Casimir inequalities for the spin-½ Heisenberg ladder with second-neighbour leg bonds

Each cell n ∈ ℤ has spins aₙ and bₙ of length ½ (ħ = 1), and

H = Σₙ [2 (aₙ·aₙ₊₁ + bₙ·bₙ₊₁) + 4 aₙ·bₙ + 3 (aₙ·aₙ₊₂ + bₙ·bₙ₊₂)].

Bound the ground-state energy per cell, e, in exact rationals by adding angular momenta.

Bounds and percentage ranges are rounded outwards (lower ends down, upper ends up), but a fraction's decimal after ≈ is rounded to the nearest. The gap and percentages come from the printed bounds.

Averaged over n, let x = ⟨aₙ·aₙ₊₁ + bₙ·bₙ₊₁⟩/2, y = ⟨aₙ·bₙ⟩ and z = ⟨aₙ·aₙ₊₂ + bₙ·bₙ₊₂⟩/2, so that e = 4x + 4y + 6z. A block here is two groups of spins, with one coupling inside each and one between them. The pairs in a group of total length A add up to [A(A + 1) − Σs(s + 1)]/2, and groups of lengths A ≥ B have a scalar product in [−B(A + 1), AB]. A block's lowest level, averaged over its images under the lattice's symmetries, is a linear inequality on the means, and a linear program combines these.

Single bonds give x ≥ −3/4, y ≥ −3/4 and z ≥ −3/4, so e ≥ −3 − 3 − 9/2 = −21/2 = −10.5.

Blocks of three spins:
- (a₁ + a₂ + a₃)² ≥ 3/4 (spin ½ or more) puts its three pairs' sum at or above (3/4 − 3×3/4)/2, so 2x + z ≥ −3/4 (the last optimum had −9/4).
- a₁·(b₁ + a₃) ≥ −½×(1 + 1), so y + z ≥ −1 (was −3/2).
Then e = 2(2x + z) + 4(y + z) ≥ −3/2 − 4 = −11/2 = −5.5. An optimal point is x = −1/4, y = −3/4, z = −1/4. Such blocks of four, five or six gain nothing in x, y and z alone.

Bring in the uncoupled p = ⟨aₙ·bₙ₊₁ + bₙ·aₙ₊₁⟩/2, which must cancel in the end:
- With a₂ + a₃ of length 0 or 1, (a₂ + a₃)·(a₁ + b₂ + b₃ + a₄) + 3 a₂·a₃ is at least 0 − 9/4 = −9/4 or −3 + 3/4 = −9/4, so 5x + 2y + 2z + 2p ≥ −9/4.
- With a₁ + b₁ of length 0 or 1, −2 a₂·(a₁ + b₁) + a₁·b₁ is at least 0 − 3/4 = −3/4 or −1 + 1/4 = −3/4, so −2x + y − 2p ≥ −3/4.
- a₃·(a₁ + b₃ + a₅) ≥ −½×(3/2 + 1), so y + 2z ≥ −5/4.
- With a₁ + a₃ of length 0 or 1, −2 b₂·(a₁ + a₃) + a₁·a₃ is at least 0 − 3/4 = −3/4 or −1 + 1/4 = −3/4, so z − 4p ≥ −3/4.
Then e = (28/31)(5x + 2y + 2z + 2p) + (8/31)(−2x + y − 2p) + (60/31)(y + 2z) + (10/31)(z − 4p) ≥ −63/31 − 6/31 − 75/31 − 15/62 = −303/62 ≈ −4.8871. An optimal point is x = −13/124, y = −89/124, z = −33/124, p = 15/124.

Bring in the uncoupled q = ⟨aₙ·bₙ₊₂ + bₙ·aₙ₊₂⟩/2, r = ⟨aₙ·aₙ₊₃ + bₙ·bₙ₊₃⟩/2 and t = ⟨aₙ·aₙ₊₄ + bₙ·bₙ₊₄⟩/2, which must cancel in the end:
- With a₁ + a₂ + b₃ + a₄ + a₅ of length ½, 3/2 or 5/2, 5 a₃·(a₁ + a₂ + b₃ + a₄ + a₅) + a₁·a₂ + a₁·b₃ + a₁·a₄ + a₁·a₅ + a₂·b₃ + a₂·a₄ + a₂·a₅ + b₃·a₄ + b₃·a₅ + a₄·a₅ is at least −15/4 − 3/2 = −21/4, −25/4 + 0 = −25/4 or −35/4 + 5/2 = −25/4, so 12x + 5y + 11z + 2p + 2q + 2r + t ≥ −25/4.
- (a₁ + b₁ + a₂)² ≥ 3/4 (spin ½ or more) puts its three pairs' sum at or above (3/4 − 3×3/4)/2, so x + y + p ≥ −3/4.
- With a₁ + a₂ + a₄ + a₅ of length 0, 1 or 2, −4 b₃·(a₁ + a₂ + a₄ + a₅) + a₁·a₂ + a₁·a₄ + a₁·a₅ + a₂·a₄ + a₂·a₅ + a₄·a₅ is at least 0 − 3/2 = −3/2, −2 − 1/2 = −5/2 or −4 + 3/2 = −5/2, so 2x + z − 8p − 8q + 2r + t ≥ −5/2.
- With a₁ + a₂ + b₃ of length ½ or 3/2, −3 a₅·(a₁ + a₂ + b₃) + a₁·a₂ + a₁·b₃ + a₂·b₃ is at least −3/4 − 3/4 = −3/2 or −9/4 + 3/4 = −3/2, so x + p − 2q − 3r − 3t ≥ −3/2.
- (a₁ + b₁ + a₃)² ≥ 3/4 (spin ½ or more) puts its three pairs' sum at or above (3/4 − 3×3/4)/2, so y + z + q ≥ −3/4.
- With a₁ + b₃ + a₅ of length ½ or 3/2, 3 a₃·(a₁ + b₃ + a₅) + a₁·b₃ + a₁·a₅ + b₃·a₅ is at least −9/4 − 3/4 = −3 or −15/4 + 3/4 = −3, so 3y + 6z + 2q + t ≥ −3.
Then e = (16/75)(12x + 5y + 11z + 2p + 2q + 2r + t) + (4/5)(x + y + p) + (14/75)(2x + z − 8p − 8q + 2r + t) + (4/15)(x + p − 2q − 3r − 3t) + (2/15)(y + 2z) + (4/5)(y + z + q) + (2/5)(3y + 6z + 2q + t) ≥ −4/3 − 3/5 − 7/15 − 2/5 − 1/6 − 3/5 − 6/5 = −143/30 ≈ −4.7667. An optimal point is x = −1/15, y = −3/4, z = −1/4, p = 1/15, q = 1/4, r = 1/12, t = 1/4.

All two-group blocks of up to six among nine consecutive spins (ordered a₁, b₁, a₂, …), with 9 unknowns, give e ≥ −1225/258 ≈ −4.7481 from 8 inequalities, a separate certificate that is not printed. The uncoupled p, q, r and t were picked with hindsight, by trying subsets of the means in this program's certificate.

From above, take products of blocks in which two groups at full length are coupled to their least total spin. The projection theorem gives the moments, and a bond between blocks has their product. Periods of 1, 2, 3 and 4 cells were searched.
- Single spins, repeated every four cells: point a₁, b₂, b₃, a₄ up and b₁, a₂, a₃, b₄ down. Then x = (−4×1/4 + 4×1/4)/8 = 0, y = −1/4 and z = −1/4, so e ≤ −5/2 = −2.5.
- Pairs, repeated every cell: couple a₁ with b₁ to a singlet, so that ⟨a₁·b₁⟩ = −3/4. Then x = 0, y = −3/4 and z = 0, so e ≤ −3.
- Up to four spins, repeated every four cells: couple a₁ + b₃ (spin 1) with b₁ + a₃ (spin 1) to a singlet, so that, for example, ⟨a₁·b₁⟩ = −1/2; likewise a₂ + b₄ with b₂ + a₄. Then x = 0, y = −1/2 and z = (−4×1/2 + 4×0)/8 = −1/4, so e ≤ −7/2 = −3.5.

Numerically, weighted clusters of 13 spins certify e ≥ −4.200 (4 s for the best cluster tried), and a matrix-product state of bond dimension 32 certifies e ≤ −4.066 (0.6 s). The gap between the rational bounds −1225/258 (from all two-group blocks) and −7/2 is 1.25, about 31% of |e| ≈ 4.066. By the numerical bounds, the rational lower bound's own error is 43 to 55% of that gap.

The matrix-product state has x = −0.0573, y = −0.5490, z = −0.2735, p = 0.0469, q = 0.1888, r = 0.0544 and t = 0.0875 (uncertified). Its excess over −143/30 is the sum of each inequality's slack times its multiplier:

inequality | slack | multiplier | product
12x + 5y + 11z + 2p + 2q + 2r + t ≥ −25/4 | 0.4766 | 16/75 | 0.1017
x + y + p ≥ −3/4 | 0.1906 | 4/5 | 0.1525
2x + z − 8p − 8q + 2r + t ≥ −5/2 | 0.4226 | 14/75 | 0.0789
x + p − 2q − 3r − 3t ≥ −3/2 | 0.6863 | 4/15 | 0.1830
y + 2z ≥ −5/4 | 0.1540 | 2/15 | 0.0205
y + z + q ≥ −3/4 | 0.1163 | 4/5 | 0.0930
3y + 6z + 2q + t ≥ −3 | 0.1771 | 2/5 | 0.0708

These products, from the rounded means, add up to 0.7004.

With coupling J on the z bonds, e = 4x + 4y + 2Jz. Keep to coupled pairs. Other blocks then matter too:
- a₁·(b₁ + a₂) ≥ −½×(1 + 1), so x + y ≥ −1.
- a₃·(a₁ + a₅) ≥ −½×(1 + 1), so z ≥ −1/2.

J | optimal x, y, z | e ≥
0 to 5 | −1/4, −3/4, −1/4 | −4 − (1/2)J
5 to 16 | −1/8, −1/4, −1/2 | −3/2 − J